Band minimum with Rashba spin–orbit coupling and a Zeeman term, in a hexagonal lattice with plane group p3m1

A spin-½ particle in the infinite plane has H = p² + 0.3 p₁σy − 0.3 p₂σx + 0.05 σz + V, where p₁ and p₂ are the components of −i∇ along ∇x and across it (on the side of ∇y), and

V = 0.3 C₁ + 0.2 C₂ + 0.2 C₃
C₁ = cos x + cos y + cos(x − y)
C₂ = sin x − sin y − sin(x − y)
C₃ = cos(2x − y) + cos(x − 2y) + cos(x + y)

The coordinates are the phases bᵢ·r of the cell's reciprocal basis, so ∇² = ∂x² + ∂x∂y + ∂y², with energies in units of ħ²b₁²/2m. Reciprocal vectors G = (h, j) have integer entries, and |G|² = h² + hj + j². Bound its least energy E₁ over all Bloch vectors.

Bounds are rounded outwards (lower ones down, upper ones up), and squared distances are rounded up. Percentages come from the printed numbers.

Term by term V ≥ −(0.3×3 + 0.2×3 + 0.2×3) = −2.1, and subdividing the cell proves V ≥ v = −0.607. First bound E₀, the least energy of p² + V, whose eigenfunction is positive and so fully symmetric.

function | t = p² | mean square
f₁ = 1 | 0 | 1
f₂ = cos x + cos y + cos(x − y) | 1 | 3/2
f₃ = sin x − sin y − sin(x − y) | 1 | 3/2
f₄ = cos(2x − y) + cos(x − 2y) + cos(x + y) | 3 | 3/2
f₅ = cos 2x + cos 2y + cos(2x − 2y) | 4 | 3/2
f₆ = sin 2x − sin 2y − sin(2x − 2y) | 4 | 3/2
f₇ = cos(3x − 2y) + cos(3x − y) + cos(2x − 3y) + cos(2x + y) + cos(x − 3y) + cos(x + 2y) | 7 | 3

C₁f₁ = f₂
C₂f₁ = f₃
C₃f₁ = f₄
Vf₁ = 0.3 f₂ + 0.2 f₃ + 0.2 f₄
C₁f₂ = (3/2) f₁ + f₂ + f₄ + (1/2) f₅
C₂f₂ = −f₃ + (1/2) f₆
C₃f₂ = f₂ + f₅ + (1/2) f₇
Vf₂ = 0.45 f₁ + 0.5 f₂ − 0.2 f₃ + 0.3 f₄ + 0.35 f₅ + 0.1 f₆ + 0.1 f₇

Orthogonal to f₁ and f₂, p² + V ≥ t + v ≥ 1 − 0.607 = 0.393. So E = −0.23 is a lower bound if the Schur complement of p² + V − E on f₁ and f₂ is nonnegative. Each other function lowers that by at most the product of its couplings over t + v − E, which leaves [[a, b], [b, c]], with
a = 0.23 − 0.06/0.623 − 0.06/2.623 ≥ 0.1108
c = 2.595 − 0.06/0.623 − 0.135/2.623 − 0.19875/3.623 − 0.03/6.623 ≥ 2.3878
|b| = |0.45 + 0.06/0.623 − 0.09/2.623| ≤ 0.512
As a > 0 and ac ≥ b², E₀ ≥ −0.23. From above, f₁ + u f₂ has energy (0.9 u + 2.25 u²)/(1 + 1.5 u²), and u = −0.19 gives E₀ ≤ −0.085. More functions give −0.16675 ≤ E₀ ≤ −0.16674.

Without V the least energy is min [p² − √(0.09 p² + 0.0025)] = −0.05, so E₁ ≥ −0.6570. Multiplying the minimizing spinor plane wave by that eigenfunction gives E₁ ≤ E₀ − 0.05 ≤ −0.2167. Completing squares, H = (p₁ + 0.15σy)² + (p₂ − 0.15σx)² − 0.045 + 0.05σz + V. A gauge field, even a matrix one, can't bring the kinetic energy below that of the spinor's modulus, so this diamagnetic inequality gives E₁ ≥ E₀ − 0.045 − 0.05 ≥ −0.2618. Or give a share s of p² to the spin terms and the rest to V, and add the two parts' least energies. These rows include the best of s = 0.1, 0.2, …, 0.9:

s | spin part ≥ | lattice part ≥ | E₁ ≥
0.1 | −0.2278 | −0.1801 | −0.4079
0.3 | −0.0834 | −0.2135 | −0.2969
0.5 | −0.0589 | −0.2600 | −0.3189

V's symmetries, with the spin turned to match and time reversed for each reflection, leave 1/6 of the zone, a triangle with corners Γ = (0, 0), K′ = (2/3, −1/3) and K = (1/3, 1/3). Keep 74 spinor waves, and use H ≥ p² − 0.3 |p| − 0.657 on the rest, with |p| ≥ |G| − max |k|, in a Schur complement at energy 0.4, to get a lower matrix. Cut the domain into cells, and let μ be the lower matrix's least eigenvalue at k, which is at most the lowest band there. For any point c, μ − |k − c|² is concave in k, so its least value at the corners bounds the whole cell. With rounded entries, eight triangles give E₁ ≥ −0.2325:

corners | μ there | c | squared distance to c | least difference
Γ, (1/6, −1/12), (1/12, 1/12) | −0.2279, −0.2229, −0.2230 | (0.06, 0) | 0.0036, 0.0095, 0.0095 | −0.2325
(1/12, 1/12), (1/6, −1/12), (1/6, 1/6) | −0.2230, −0.2229, −0.2029 | (0.17, 0) | 0.0073, 0.0073, 0.0273 | −0.2303
(1/6, −1/12), (1/3, −1/6), (1/6, 1/6) | −0.2229, −0.2019, −0.2029 | (0.17, 0) | 0.0073, 0.0273, 0.0273 | −0.2302
(1/6, 1/6), (1/3, −1/6), (1/3, 1/12) | −0.2029, −0.2019, −0.1811 | (0.25, 0) | 0.0209, 0.0209, 0.0209 | −0.2238
(1/6, 1/6), (1/3, 1/12), K | −0.2029, −0.1811, −0.1536 | (0.2, 0.2) | 0.0034, 0.0159, 0.0534 | −0.2070
(1/3, −1/6), (1/2, 0), (1/3, 1/12) | −0.2019, −0.1607, −0.1811 | (0.34, −0.08) | 0.0082, 0.0448, 0.0257 | −0.2101
(1/3, −1/6), K′, (1/2, 0) | −0.2019, −0.1429, −0.1607 | (0.38, −0.13) | 0.0053, 0.0653, 0.0469 | −0.2082
(1/3, 1/12), (1/2, 0), K | −0.1811, −0.1607, −0.1536 | (0.34, 0.15) | 0.0050, 0.0241, 0.0325 | −0.1861

Ritz's value at Γ gives E₁ ≤ −0.227845. The slack is the distance to the best upper bound, as a share of E₀ − E₁ ≈ 0.0611. Now bisect the worst cell repeatedly, each half keeping its parent's bound if that is better. Here the corner values and distances aren't rounded.

method | E₁ ≥ | slack | time
diamagnetic | −0.2618 | 56% | –
sharing, s = 0.3 | −0.2969 | 113% | –
one triangle | −0.2923 | 105% | 4 ms
eight triangles | −0.2319 | 6.6% | 44 ms
30 triangles | −0.227901 | 0.092% | 0.2 s
120 triangles | −0.227848 | 0.0049% | 0.6 s

So −0.227848 ≤ E₁ ≤ −0.227845. The spin terms gain between 1.22 and 1.23 times what they do without V. At other couplings:

spin–orbit terms times | E₀ − E₁ | without V | a near-best k
0.5 | [0.0526, 0.0527] | 0.0500 | (0, 0)
1 | [0.0610, 0.0612] | 0.0500 | (0, 0)
1.5 | [0.0825, 0.0826] | 0.0630 | (0.11, 0.11)